Proving the ground-state spin of ions of spin 1 and 3/2 joined by a ligand at 120° as the hopping varies

The cluster has seven orbitals and nine electrons, with model parameters in eV:
- ion A: orbitals d₁ and d₂ at ε = −4.4; U = 4, J = 0.8
- ligand L: orbitals x and y at ε = −8; U = 4, J = 0.8
- ion B: orbitals d₁, d₂ and d₃ at ε = −6.8; U = 4, J = 0.8
Each atom has Σ εᵢnᵢ + U Σ nᵢ↑nᵢ↓, plus Kanamori's (U − 5J/2)nᵢnⱼ − 2J Sᵢ·Sⱼ + J(c†ᵢ↑c†ᵢ↓cⱼ↓cⱼ↑ + h.c.) for each pair of its orbitals. The hopping −t Σσ (c†ᵢσ cⱼσ + h.c.) has t = 1.3 for A(d₁)–L(x); t = −1.3 for B(d₁)–L(x); t = 0.75 for A(d₁)–L(y) and B(d₁)–L(y).

Let H(λ) be this Hamiltonian with every hopping multiplied by λ. E(S) is the finite model's lowest energy with nine electrons and total spin S. Which spin is lowest at each point of 1.2 ≤ λ ≤ 2.4?

Lower bounds are rounded down, intervals where the spin is proved are rounded inwards, and those that contain a crossing outwards. Percentages come from the printed intervals.

Values on a grid prove nothing in between, but each E is a minimum of functions linear in λ, and so is concave. It therefore lies above the chord through any two lower bounds, between their points, and below the straight line ⟨H(λ)⟩ of any one trial state, whose slope is that state's hopping energy per unit λ. The lower bounds below come from verified Cholesky factorizations (the numbers of multiplets are 490 for S = 1/2 and 224 for S = 3/2; 0.7 s in all), and the lines from the lowest state at each point, rounded upwards.

λ | E(1/2) ≥ | line above E(1/2) | E(3/2) ≥ | line above E(3/2) | other spins ≥
1.2 | −40.9043 | −37.6744 − 2.6915λ | −40.8608 | −37.7251 − 2.6129λ | −40.7708
1.5 | −41.7447 | −37.394 − 2.9003λ | −41.6773 | −37.4425 − 2.8231λ | −41.5132
1.65 | −42.1862 | −37.262 − 2.9842λ | −42.1329 | −35.6369 − 3.9369λ | −41.8966
1.705 | −42.3511 | −37.2151 − 3.0122λ | −42.3501 | −35.5917 − 3.9638λ | −42.0388
2 | −43.2596 | −36.9768 − 3.1413λ | −43.5386 | −35.3619 − 4.0882λ | −42.8136
2.4 | −45.1114 | −32.6508 − 5.1918λ | −45.2007 | −35.0826 − 4.2158λ | −43.8891

The lines above E(3/2) from λ = 2 and 2.4 meet at λ ≈ 2.18887, at a height of −44.3104. The nearest rival chord, under E(1/2), is at −44.1340 there and clears both ends too, so S = 3/2 on that whole interval. Between λ = 2 and 1.705, the chord under E(1/2) minus the line −35.3619 − 4.0882λ above E(3/2) goes from 0.2787 to −0.018819, which gives S = 3/2 from 2 down to 1.724. The points were chosen one at a time, each near the middle of a long stretch that was still open. Using every interval's chords and the lines from its two ends, they decide this much:

point added | proved | share of the range left open
1.2 and 2.4 | S = 1/2 on (1.2, 1.24); S = 3/2 on (2.28, 2.4) | 87%
2 | S = 1/2 on (1.2, 1.26); S = 3/2 on (1.76, 2.4) | 42%
1.5 | S = 1/2 on (1.2, 1.58); S = 3/2 on (1.74, 2.4) | 13%
1.65 | S = 1/2 on (1.2, 1.701); S = 3/2 on (1.712, 2.4) | 0.92%
1.705 | S = 1/2 on (1.2, 1.70578); S = 3/2 on (1.70627, 2.4) | 0.041%

The doublet and the quartet cross somewhere in 1.70578 ≤ λ ≤ 1.70627. At λ = 1.705 their lines' slopes are −3.0122 and −3.9638, so raising λ favours the quartet.